Stretching zero-point energy of the trichlorosilyl radical

Consider the 3 bonds of the trichlorosilyl radical (SMILES Cl[Si](Cl)Cl), leaving out all other motion: 1, 2 and 3 are Si–Cl (2.061 Å, a = 1.61 Å⁻¹). With Δrᵢ a bond's extension and aᵢ its Morse parameter, let xᵢ = aᵢΔrᵢ ∈ ℝ, pᵢ = −i∂/∂xᵢ and yᵢ = 1 − exp(−xᵢ). Wilson's kinetic matrix and B3LYP/def2-TZVPP force constants, rounded and without couplings under 0.4%, give symmetric matrices g and f. In cm⁻¹, H = p·gp + y·fy, with

p·gp = 2.811(p₁² + p₂² + p₃²) − 1.047(p₁p₂ + p₁p₃ + p₂p₃),
y·fy = 25030(y₁² + y₂² + y₃²) + 2732(y₁y₂ + y₁y₃ + y₂y₃).

Bound its lowest eigenvalue E. All claims are about this model, not about experiment.

Bounds, including any figure marked "at least" or "at most", are rounded outwards (lower ones down, upper ones up); within lower bounds, ε and d·η/2 are rounded up, and the bonds' energies down, while the full N is shrunk slightly. The percentages below come from the printed numbers.

Uncoupled, each bond would be a Morse oscillator with energy √(gᵢᵢfᵢᵢ) − gᵢᵢ/4, in all 3·264.551 = 793.653. Since |2gᵢⱼpᵢpⱼ| ≤ ε(gᵢᵢpᵢ² + gⱼⱼpⱼ²) for ε = |gᵢⱼ|/√(gᵢᵢgⱼⱼ), and likewise for f, paying for the cross terms leaves the shares (0.626, 0.626, 0.626) of the gᵢᵢ and (0.89, 0.89, 0.89) of the fᵢᵢ. So E ≥ 3·197.54 = 592.62, and with one quantum in bond 1 the next level is at least 985.09.

Completing a square with any vector field F(x) gives p·gp ≥ div F − F·g⁻¹F. Take F = N(y − η) for a matrix N with diagonal d, so that div F = Σdᵢ(1 − yᵢ), and put η = f⁻¹d/2. What remains is a quadratic form, and

E ≥ tr N − d·η/2 whenever f − Nᵀg⁻¹N ⪰ 0.

For N = diag(221.2, 221.2, 221.2) that matrix has the pivots 6000, 4510, 72.3, and E ≥ 663.6 − 1.33. The choice N = √(gf) makes the matrix vanish. Its trace is half the sum of the harmonic frequencies 442.6, 561.8, 561.8, which before their rounding is at least 783.106. It has d = (261.04, 261.04, 261.04) and η = (0.00470, 0.00470, 0.00470), whose unrounded values give d·η/2 ≤ 1.841. A rounded version that passes the test exactly is N = [261.03, −19.87, −19.87; −19.87, 261.03, −19.87; −19.87, −19.87, 261.03], which gives 781.249.

From above, take the product of exp(−bᵢ(1 − mᵢ)xᵢ + bᵢyᵢ), with b = (94.36, 94.36, 94.36) and means ⟨y⟩ = m = (0.00478, 0.00478, 0.00478). Its energy is 395.97 (kinetic) + 395.99 (variances) + 1.90 (m·fm). Ritz's method multiplies it by polynomials in y. Each distance below is to the best opposite bound, 781.29046 or 781.29092, relative to the anharmonic correction 1.841.

method | bound | distance | time
N diagonal | ≥ 662.27 | 6470% | 20 ms
N full (9 entries) | ≥ 781.265 | 1.4% | 2 ms
degree 0 (1 function) | ≤ 793.9 | 685% | 20 ms
degree 2 (10 functions) | ≤ 781.68 | 21% | 20 ms
degree 4 (35 functions) | ≤ 781.306 | 0.84% | 20 ms
degree 6 (84 functions) | ≤ 781.2915 | 0.056% | 30 ms
degree 8 (165 functions) | ≤ 781.29092 | 0.025% | 40 ms

Temple's inequality, with the variance 0.09193 at degree 8 and the next level's bound 985.09, gives E ≥ 781.29046. That beats the full N. So 781.29046 ≤ E ≤ 781.29092 for the trichlorosilyl radical, and the uncoupled value is too high by at least 12.

Relative to the diagonal, bonds 1 and 2 are coupled by −0.186 in g and 0.055 in f, and their y's have correlation −0.123 in the Ritz state. Ignoring it in every pair costs at most 120 from below (N diagonal) and at most 13 from above (a product).

Gaps and ratios use the printed bounds unless stated. Intermediate decimals and uncertified values are each rounded from full precision. The final lower bound is from Temple's inequality. The rounded N that is printed proves less.